Two-dimensional H₂⁺ at a bond length of 1 in an elliptical cavity, odd in z: finding a lower bound with a short, complete proof

An electron moves in the xz plane around two fixed nuclei on the z axis: A, of charge 1, at z = −0.5, and B, of charge 1, at z = 0.5. Its distances are a from A and b from B. A hard wall confines it to a + b ≤ 5. E is the lowest level that is odd in z. In atomic units, without the constant Coulomb energy between A and B,
  H = −∇²/2 + V, with V = −1/a − 1/b.
A large variational calculation gives E ≈ −1.99860 (computed). The task is to prove a lower bound without a basis set.

The configurations are |a − b| ≤ 1 ≤ a + b ≤ 5. Let c = (a² + b² − 1)/(2ab), the cosine of the angle between the directions to A and B. Also z = (a² − b²)/2. The lowest state is unique and has no nodes beyond those that its symmetry forces, so it is χ times a function of a and b that is symmetric in a and b, where χ = z. As ∇²χ = 0, ∇²(χf) = χΔf, where Δf = ∇²f + 2∇χ·∇f/χ. Then
  |∇a|² = 1, |∇b|² = 1, ∇a·∇b = c, Δa = 1/(az) + 3/a, Δb = 3/b − 1/(bz).

The local energy of φ = χ exp(−S) is
  W = Hφ/φ = V + ΔS/2 − |∇S|²/2.
For any state ψ of this form, integration by parts gives ⟨ψ|H − W|ψ⟩ = ∫|∇ψ − ψ∇φ/φ|²/2 ≥ 0, so E ≥ inf W (Barta's inequality). Here S must be finite inside the region. It may have cusps, but no kink across a line, which would add a delta function to W. To be checked by hand, the proof must be short, so allow at most 35 terms in the numerator of W minus a constant, as one fraction in a and b. Limits are for ε → 0⁺. Proved bounds are rounded outwards.

A beam search adds simple terms to S one at a time, within that limit, with constants sized from the variational calculation. At each step it keeps up to three forms of S, judged by their gap to the computed E and the length of the numerator, and in all it tries only a few. The steps below retrace the winning form, and show in hindsight that all but the last fall short of the final bound. Each new term is compared with others that are picked afterwards, from those that do clearly worse, or from the best few of those that are too long for the search.

Start with S = α(a + b) + β ln(5 − a − b), for which
  W = α/(2az) − α/(2bz) + (3α − 2)/(2a) + (3α − 2)/(2b) − β/(2az(5 − a − b)) + β/(2bz(5 − a − b)) − 3β/(2a(5 − a − b)) − 3β/(2b(5 − a − b)) − β/(5 − a − b)² − βc/(5 − a − b)² − (α − β/(5 − a − b))² − c(α − β/(5 − a − b))².
A search over simple configurations finds a few that bound inf W from above.
  At a = 3 − ε, b = 2 − ε (at the wall, on the axis, on the side of B), ε²W tends to C₁ = −β²/2 − β/2, which must not be negative.
  At a = 1 + ε, b = ε (at B), εW tends to C₂ = α/2 − β/8 − 1, which must not be negative.
  At a = 2, b = 1 (on the axis, on the side of B), W is W₁ = −2α² + 2αβ − β²/2 + 25α/12 − 37β/24 − 3/2.
So inf W ≤ W₁ + 2C₁ + 9C₂ = −2α² + 2αβ − 3β²/2 + 79α/12 − 11β/3 − 21/2 = −11629/2304 − (48α − 24β − 79)²/1152 − (16β + 3)²/256. Whatever the coefficients, that is at most −5.

Some candidates for a term γf, with all the coefficients optimized (computed):
  f | terms in the numerator | best γ | inf W
  a² + b² | 34 | −0.29 | −2.4
  ln(0.3 + ab) | 47 | 0.26 | −3.3
  ln(a + b) | 28 | 0.91 | −2.8
The winning form has f = a² + b², for which Δf = 16, so that S = α(a + b) + β ln(5 − a − b) + γ(a² + b²).
The optimum has α ≈ 2.01, β ≈ 0 and γ ≈ −0.293. To leave room to round the coefficients, aim for E ≥ −2.46.

Round the coefficients to fractions one at a time, optimizing the rest again. Repeat with larger denominators, and keep the shortest proof found. With S = 61(a + b)/30 − 3(a² + b²)/10,
  ∂S/∂a = 61/30 − 3a/5
  ∂S/∂b = 61/30 − 3b/5
  ΔS = 61/(30az) − 61/(30bz) + 61/(10a) + 61/(10b) − 24/5
Multiply W + 2.46 by D = 1800ab(a + b), which is positive, one part at a time:
  D(V + 2.46) = −1800a² − 3600ab − 1800b² + 4428a²b + 4428ab²
  DΔS/2 = −3660 + 5490a² + 10980ab + 5490b² − 4320a²b − 4320ab²
  D|∇S|²/2 = ab(61 − 18a)²(a + b) + (61 − 18a)(61 − 18b)(a + b)(−1 + a² + b²) + ab(61 − 18b)²(a + b)
    = −3721a − 3721b + 1098a² + 2196ab + 1098b² + 3721a³ + 10839a²b + 10839ab² + 3721b³ − 1098a⁴ − 4392a³b − 6588a²b² − 4392ab³ − 1098b⁴ + 648a⁴b + 648a³b² + 648a²b³ + 648ab⁴
  N = D(W + 2.46) = −3660 + 3721a + 3721b + 2592a² + 5184ab + 2592b² − 3721a³ − 10731a²b − 10731ab² − 3721b³ + 1098a⁴ + 4392a³b + 6588a²b² + 4392ab³ + 1098b⁴ − 648a⁴b − 648a³b² − 648a²b³ − 648ab⁴
Using the symmetry, put a = 1/2 + v/2 + 2w and b = 1/2 − v/2 + 2w, with 0 ≤ v ≤ 1 and 0 ≤ w ≤ 1. Then
  N = 57 + 8212w − 108v² − 39504w² − 432v²w − 1984w³ + 81v⁴ + 177408w⁴ + 324v⁴w − 82944w⁵
Rounding each coefficient down gives N ≥ Q, where
  Q = 57 + 8210w − 108v² − 39600w² − 432v²w − 1990w³ + 81v⁴ + 177000w⁴ + 324v⁴w − 83000w⁵
    Its terms come closest to cancelling near v² = 0.68, w = 0.31, so try simple squares, including some that are small there, and choose among them by linear programming:
    = 745w²(4 − 13w)² + 492w(1 − w²)(4 − 13w)² + 9(1 + 4w)(2 − 3v²)² + w(1 − w)²(176 + 37w²) + 21 + 18w + w³ + w⁴ + 111w⁵
In the final forms, every term is a product of squares and of factors that are nonnegative in the allowed ranges, so W ≥ −2.46 everywhere, and E ≥ −2.46.